The occupation of 9b₂ in barrelene from density matrices under an energy cap

Barrelene, C₈H₈, has the SMILES C1=CC2C=CC1C=C2, whose order numbers its heavy atoms. The conformer taken has these (x, y, z) in Å and their images under x → −x and y → −y: C1 (1.23, 0.67, −0.71), C3 (0, −1.27, 0), C7 (0, 0.67, 1.42), H on C1 (1.99, 1.30, −1.15), H on C3 (0, −2.36, 0), H on C7 (0, 1.30, 2.30). Ĥ is the Coulomb Hamiltonian of 10 electrons (46 more are frozen) in 8 orbitals: 3a₂² 8b₂² 11a₁² 5b₁² 6b₁² of Hartree–Fock (RHF) in 6-31G, and the lowest 3 of the 20 virtual combinations closest to the STO-3G space. Its rounded integrals define a finite-basis problem, not the continuum one. Energies are in mEh, with totals counted from E(RHF) = −307.392 Eh. The Fock levels are 3a₂ −456, 8b₂ −456, 11a₁ −363, 5b₁ −363, 6b₁ −295, 9b₂ 261, 4a₂ 261 and 5a₂ 338. Percentages are uncertified weights of vectors in excitations i → a of the RHF determinant (only the largest are listed).

ψ is the lowest of 318 ¹A₁ states (in C₂v), and A is the occupation of 9b₂, the number of electrons in that orbital. Operators are projected on these states. Enclose ⟨A⟩ in ψ by semidefinite programs over the 319 elements of the one- and two-electron density matrices, given the electron number N, the spin S and an upper bound U on the energy. Bounds are rounded outwards. Widths are taken from the printed bounds; other table entries, intermediate steps and diagnostics use unrounded values.

The one-electron matrix of A has the rounded eigenvalues 0 (×7), 1. Filling the unrounded ones from either end with 5 pairs gives A₋ = 0 ≤ A ≤ A₊ = 2. Every state has ⟨O†O⟩ ≥ 0 for O ~ aa (D), a†a† (Q) and a†a (G), and ⟨O†O + OO†⟩ ≥ 0 for aaa (T1) and a†aa (T2). For O ~ a†a that keep its spin and spatial symmetry, the eigenstate ψ also obeys 5 Brillouin equations ⟨[Ĥ, O]⟩ = 0 (B) and, being the lowest, stability, ⟨[O†, [Ĥ, O]]⟩ ≥ 0 (St). So ⟨A⟩ lies between the extremes of A over all density matrices that pass these tests and have ⟨Ĥ⟩ ≤ U; no gap is needed. With U = −73.64, from full CI, verified dual solutions give these intervals, whose widths are in units of 0.0675, the distance from RHF's 0 to the uncertified true 0.0675:
conditions | largest block | seconds | energy ≥ | ⟨A⟩ | width
D and occupations ≤ 2 | 13 | 0.17 | −1901 | [A₋, A₊] | 30
DQ | 13 | 0.44 | −233 | [0.00, 1.39] | 21
DQG | 18 | 0.55 | −77.1 | [0.033, 0.128] | 1.4
DQG + B | 18 | 0.50 | −77.1 | [0.033, 0.128] | 1.4
DQG + T1 + T2 | 132 | 8.9 | −73.81 | [0.058, 0.079] | 0.31
DQG + T1 + T2 + B | 132 | 8.8 | −73.81 | [0.058, 0.079] | 0.31

B removes under 3% of the DQG width. It cannot raise the energy bound, since the relaxed set is closed under orbital rotations. T1 and T2 take the distance from that bound to U from 3.46 to 0.17, for which a square-root law predicts a width of 0.095×√(0.17/3.46) ≈ 0.021; it is 0.021. Keeping occupations between 0 and 2, DQG + B gives [0.03, 0.14] without D, [0.02, 0.16] without Q and [0.00, 1.39] without G.

On states of this N and S, with the squares O†O sorted by O's spin, the DQG certificates read, with rounded multipliers, A − 0.033 ⪰ 0.00443(U − Ĥ) + squares, whose mean in ψ includes 59% from singlet G, 24% from triplet G and 5.1% from triplet Q; and 0.128 − A ⪰ 0.00939(U − Ĥ) + squares, whose mean in ψ includes 68% from singlet G, 19% from triplet G and 7.1% from singlet Q. DQG's extreme one-electron density matrices (uncertified) differ most in:
element | of A | at the minimum | in ψ | at the maximum
9b₂ | 1 | 0.034 | 0.067 | 0.127
6b₁ | 0 | 1.933 | 1.916 | 1.879
11a₁ | 0 | 1.965 | 1.943 | 1.914
5b₁–6b₁ | 0 | −0.009 | 8×10⁻⁶ | 0.012
The minimum has |⟨[Ĥ, O]⟩| = 2.7 for the rotation of 8b₂ into 9b₂, and a violated doublet T2 condition, led by a†(5a₂) a(4a₂) a(6b₁). The maximum has |⟨[Ĥ, O]⟩| = 1.4 for the rotation of 8b₂ into 9b₂, and a violated doublet T2 condition, led by a†(11a₁) a(11a₁) a(6b₁).

Looser caps give these intervals, beside the extremes over genuine states under the same cap:
cap U | all ¹A₁ states (uncertified) | DQG | DQG + B | DQG + B + St
none | – | [A₋, A₊] | [A₋, A₊] | [A₋, A₊]
0 (RHF) | [0.00, 0.46] | [A₋, 0.50] | [A₋, 0.50] | [A₋, 0.50]
−69.2 (CISD) | [0.03, 0.13] | [0.02, 0.17] | [0.02, 0.17] | [0.02, 0.17]
−73.64 (full CI) | [0.0658, 0.0691] | [0.033, 0.128] | [0.033, 0.128] | [0.033, 0.128]